Barta bounds for the even (2,2) level of charges 5 and 4 in a plane at R = 1

An electron in ℝ² has H = −½Δ − 5/r_A − 4/r_B in atomic units, with A and B fixed 1 apart. With ξ = r_A+r_B and η = r_B−r_A, the even (2,2) state is f(ξ)g(η), where f has 2 nodes and g has 2 nodes. We enclose its energy E without any integral.

Bounds are rounded outwards (lower ones down, upper ones up). Gaps come from the printed bounds.

For E = −2p², 2r_Ar_B(H−E) acts on fg as the sum of
X = −(ξ²−1)∂² − ξ∂ + p²(ξ²−1) − 9ξ and Y = −(1−η²)∂² + η∂ + p²(1−η²) − η.
X's third eigenvalue α and Y's third β grow with p and cancel at this level, so α + β ≥ 0 at some p proves E ≥ −2p². Barta's inequality, applied between the nodes, keeps them within the ranges of Xf/f and Yg/g for trial functions with the right numbers of nodes. These ratios have poles unless Xf and Yg vanish at the nodes.

From below, take p = 1.137, t = (ξ−1)/(ξ+1) in [0,1), and f = (ξ+1)^(3.458) e^(−1.137ξ)h(t). Then Xf/f has the term (2.274×3.958 − 9)ξ ≥ 0.000492, and the rest is −9.5925 − 10.2288t − [t(1−t)²h″ + (0.5 + 0.368t − 5.416t²)h′]/h. Put h = (t−0.1241)(t−0.505)exp(∫v dt) with v ≈ 0.2021 − 0.0348t, which makes Xf vanish at 0.1241 and 0.505. That makes the rest
−4.6744 − 0.0267t + 0.0904t² − 0.0847t³ + 0.0165t⁴ − 0.0012t⁵,
whose turning and end values are −4.6744 at t = 0, −4.6768 at 0.20, −4.6741 at 0.66 and −4.6802 at 1. Adding the ξ term's 0.000492, α ≥ −4.680.
Put g = (η+0.679)(η−0.788)exp(∫v dη) with v = ℓ + (η+0.679)(η−0.788)(−0.011), where ℓ ≈ 0.1934 + 0.2086η has the least degree that makes Yg vanish at −0.679 and 0.788. Then Yg/g = 1.2928 − η − 1.2928η² − (1−η²)(0.2495 + 0.0616η + 0.0396η² − 0.0046η³ + 0.0001η⁴) + η(0.1993 + 0.2098η − 0.011η²) − (−3.6568 − 0.8630η − 0.8368η² + 0.044η³), the last bracket coming from differentiating the factor (η+0.679)(η−0.788). That is
4.7000 + 0.0007η − 0.0363η² + 0.0112η³ + 0.0395η⁴ − 0.0046η⁵ + 0.0001η⁶,
whose turning and end values are 4.6961 at η = −1, 4.6880 at −0.75, 4.7000 at 0.01, 4.6946 at 0.60 and 4.7106 at 1. So β ≥ 4.687, α + β ≥ 0.007, and E ≥ −2(1.137)² ≥ −2.5856. Here and below, coefficients are shown rounded, but each step and value uses the exact ones.

From above, take p = 1.1355, and f = (ξ+1)^(3.463) e^(−1.1355ξ)h(t). Then Xf/f has the term (2.271×3.963 − 9)ξ ≤ −0.000027, and the rest is −9.5960 − 10.2609t − [t(1−t)²h″ + (0.5 + 0.384t − 5.426t²)h′]/h. Put h = (t−0.12478)(t−0.50585)exp(∫v dt) with v ≈ 0.2046 − 0.0371t, which makes Xf vanish at 0.12478 and 0.50585. That makes the rest
−4.7028 − 0.0200t + 0.0804t² − 0.0894t³ + 0.0179t⁴ − 0.0014t⁵,
whose turning and end values are −4.7028 at t = 0, −4.7043 at 0.17, −4.7027 at 0.53 and −4.7152 at 1. Adding the ξ term's −0.000027, α ≤ −4.702.
Put g = (η+0.6792)(η−0.7876)exp(∫v dη) with v = ℓ + (η+0.6792)(η−0.7876)(−0.0126), where ℓ ≈ 0.1921 + 0.2073η has the least degree that makes Yg vanish at −0.6792 and 0.7876. Then Yg/g = 1.2894 − η − 1.2894η² − (1−η²)(0.2482 + 0.0578η + 0.0385η² − 0.0053η³ + 0.0002η⁴) + η(0.1989 + 0.2087η − 0.0126η²) − (−3.6581 − 0.8639η − 0.8320η² + 0.0504η³)
= 4.6993 + 0.0050η − 0.0390η² + (6×10⁻⁵)η³ + 0.0384η⁴ − 0.0053η⁵ + 0.0002η⁶,
whose turning and end values are 4.6990 at η = −1, 4.6868 at −0.70, 4.6994 at 0.06, 4.6920 at 0.73 and 4.6986 at 1. So β ≤ 4.700, α + β ≤ −0.002, and E ≤ −2(1.1355)² ≤ −2.5787.

At p = 1.137, α's floor −4.680 becomes −5.22 with the node 0.1241 at 0.1141, −6.90 with the node 0.1241 at 0.1341, −8.81 with the node 0.505 at 0.495 and −5.31 with the node 0.505 at 0.515. At p = 1.137, β's floor 4.687 becomes 4.34 with the node −0.679 at −0.729, 4.11 with the node −0.679 at −0.629, 3.51 with the node 0.788 at 0.738, 3.93 with the node 0.788 at 0.838 and 4.671 without the coefficient −0.011. Without (ξ+1)^(3.458), Xf/f would fall like −7.863ξ and give no bound.

Tuning p, the nodes and the polynomials in the two exponents, of the listed degrees in t and η, gives these bounds on E. It starts from a fit to the finite-difference results below. The slack is how far the floors lie under α and β at the true p.
degrees | lower | upper | gap/(−E) | slack under α, β | time
2, 2 | −2.5849 | −2.5755 | 0.36% | 0.002, 0.02 | 80 ms
2, 3 | −2.5822 | −2.5795 | 0.10% | 0.002, 0.007 | 90 ms
3, 4 | −2.58027 | −2.58010 | 0.0066% | 4×10⁻⁵, 0.0003 | 0.1 s
3, 5 | −2.580216 | −2.580176 | 0.0016% | 4×10⁻⁵, 4×10⁻⁵ | 0.1 s
4, 6 | −2.5802016 | −2.5801980 | 0.00014% | 4×10⁻⁶, 7×10⁻⁶ | 0.1 s

Finite differences, uncertified, give E ≈ −2.58020 and α = −β ≈ −4.697, with f vanishing at t ≈ 0.125 and 0.506 and g vanishing at η ≈ −0.679 and 0.788.